⁶⁷As in the p3/2–f5/2–p1/2 shell model with a Gaussian force, spin 11/2

⁶⁷As is modelled as five protons and six neutrons outside an inert ⁵⁶Ni core, in the finite basis of the orbits 1p3/2, 0f5/2 and 1p1/2 at ε = 0, 0.8 and 1.1 MeV. They interact only through the force v exp(−r₁₂²/(0.6 b)²), for oscillator orbitals of length b, with v = −72, −48, 0 and 0 MeV in triplet-even, singlet-even, triplet-odd and singlet-odd states. Bound E, the lowest of the 9,835 levels with spin I = 11/2.

Bounds are rounded outwards (lower ones down, upper ones up). Gaps come from the printed numbers, and each set of other percentages is rounded to sum to 100%, counting any unlisted rest.

Diagonal elements of the interaction V, in MeV:
p3/2–p3/2, J = 0…3: −1.04, −0.96, −0.28, −1.24
p3/2–f5/2, J = 1…4: −1.51, −0.65, −0.39, −0.68 (T = 0) and 0, −0.10, −0.02, −0.36 (T = 1)
p3/2–p1/2, J = 1, 2: −1.62, −1.24 (T = 0) and 0, −0.55 (T = 1)
f5/2–f5/2, J = 0…5: −1.05, −0.95, −0.29, −0.61, −0.13, −1.19
f5/2–p1/2, J = 2, 3: −0.38, −0.95 (T = 0) and −0.34, −0.01 (T = 1)
p1/2–p1/2, J = 0, 1: −0.52, −1.00
Between J = 0 pairs in p3/2, f5/2, p1/2, V ≈ [−1.04, −0.45, −0.74; −0.45, −1.05, −0.32; −0.74, −0.32, −0.52].

Average over all determinants of protons (p3/2)⁴ (f5/2)¹, neutrons (p3/2)⁴ (f5/2)². Pair counts times means of the unrounded V, isospin 0 then 1, are 10·(−1.1541) + 18·(−0.4026) for p3/2–p3/2, 6·(−0.6945) + 18·(−0.1600) for p3/2–f5/2 and (7/6)·(−0.9616) + (11/6)·(−0.2429) for f5/2–f5/2. With Σε = 2.4, this centroid, taken without regard to spin, is −25.00.

H is the sum over 55 pairs of V + (ε₁ + ε₂)/10, whose lowest eigenvalues, with their (J, T), are at least −2.416 (1, 0), −1.899 (1, 0), −1.823 (0, 1) and −1.339 (3, 0). So E ≥ 55·(−2.416) ≥ −132.88. By Sasaki's bound one pair state holds at most (11 − 1)/2 = 5 pairs, so filling the multiplets gives E ≥ 15·(−2.416) + 15·(−1.899) + 15·(−1.823) + 10·(−1.339) ≥ −105.46.

Minimizing ⟨H⟩ over two-body density matrices that obey necessary conditions gives a lower bound. Coupled to good angular momentum, the matrix has 63 entries, with ⟨I²⟩ = 143/4 (which fixes the spin only on average) and ⟨T²⟩ ≥ 3/4. D, Q and G require ⟨O†O⟩ ≥ 0 for O = aa, a†a† and a†a, and T1 and T2 require ⟨O†O + OO†⟩ ≥ 0 for a†a†a† and a†a†a, in blocks labelled by the rank and isospin of O. Where a row's optimum clearly violates a block not yet imposed, one is named.
conditions | blocks, largest size | E ≥ | gap | violated eigenvalue | time
D | 10, 5 | −83.20 | 1279% | G(1, 0): −6.0 | 40 ms
DQ | 20, 5 | −81.62 | 1242% | G(1, 0): −4.5 | 50 ms
DG | 22, 8 | −33.76 | 108% | Q(1, 0): −0.072 | 80 ms
DQG | 32, 8 | −33.74 | 107% | T2(3/2, 1/2): −0.21 | 60 ms
+T1 | 45, 22 | −32.97 | 89% | T2(1/2, 1/2): −0.13 | 0.2 s
+T2 | 60, 66 | −31.63 | 57% | – | 0.9 s
From above, diagonalization (25,731 states, 3 s) gives −29.22. So −31.63 ≤ E ≤ −29.22 MeV, with the lower bound from the +T2 row, whose own certificate isn't printed. Gaps to that upper bound are shares of 4.22 MeV, the trial state's gain below the centroid.

In the trial state, the DQG certificate's squares make up its gap of 4.52 MeV (G 83%, D 16%, Q 1%). Of its 12 G blocks, these matter most. Listed, from unrounded values, are the lowest eigenvalue at the DQ optimum, the MeV lost if the block is dropped, its squares' value in the trial state, and the main transitions in its leading square.
block | eigenvalue | loss | value | transitions
(1, 1) | −2.01 | 3.9 | 1.41 | 30% p3/2→p3/2, 24% f5/2→f5/2, 23% p1/2→p3/2
(1, 0) | −4.50 | 2.6 | 0.58 | 48% p3/2→p3/2, 23% p1/2→p3/2, 19% f5/2→f5/2
(2, 0) | −4.34 | 0.90 | 0.39 | 36% f5/2→p1/2, 33% f5/2→p3/2, 14% f5/2→f5/2
(2, 1) | −1.11 | 0.87 | 0.41 | 26% f5/2→p1/2, 25% p1/2→p3/2, 22% f5/2→f5/2
(3, 0) | −4.19 | 0.77 | 0.82 | 80% f5/2→f5/2, 16% f5/2→p1/2
(0, 1) | −2.15 | 0.27 | 0.08 | 72% f5/2→f5/2, 27% p3/2→p3/2

The orbits' occupations (uncertified), and the number of pairs in the fullest J = 0 isotriplet:
optimum | p3/2 | f5/2 | p1/2 | pairs
DQ | 4.00 | 5.00 | 2.00 | 34.85
DQG | 5.70 | 2.91 | 2.39 | 2.70
+T1 | 6.17 | 2.28 | 2.55 | 2.78
+T2 | 6.65 | 1.83 | 2.52 | 2.65
diagonalization | 6.54 | 2.19 | 2.27 | 2.31

With ⟨H⟩ ≤ −29.22 added, the last rung proves that the lowest state has, on average, 4.28 to 7.84 nucleons in p3/2, 0.75 to 4.91 in f5/2 and 0.42 to 3.99 in p1/2. So p3/2 holds at least 0.16 fewer than the 8 of simple filling.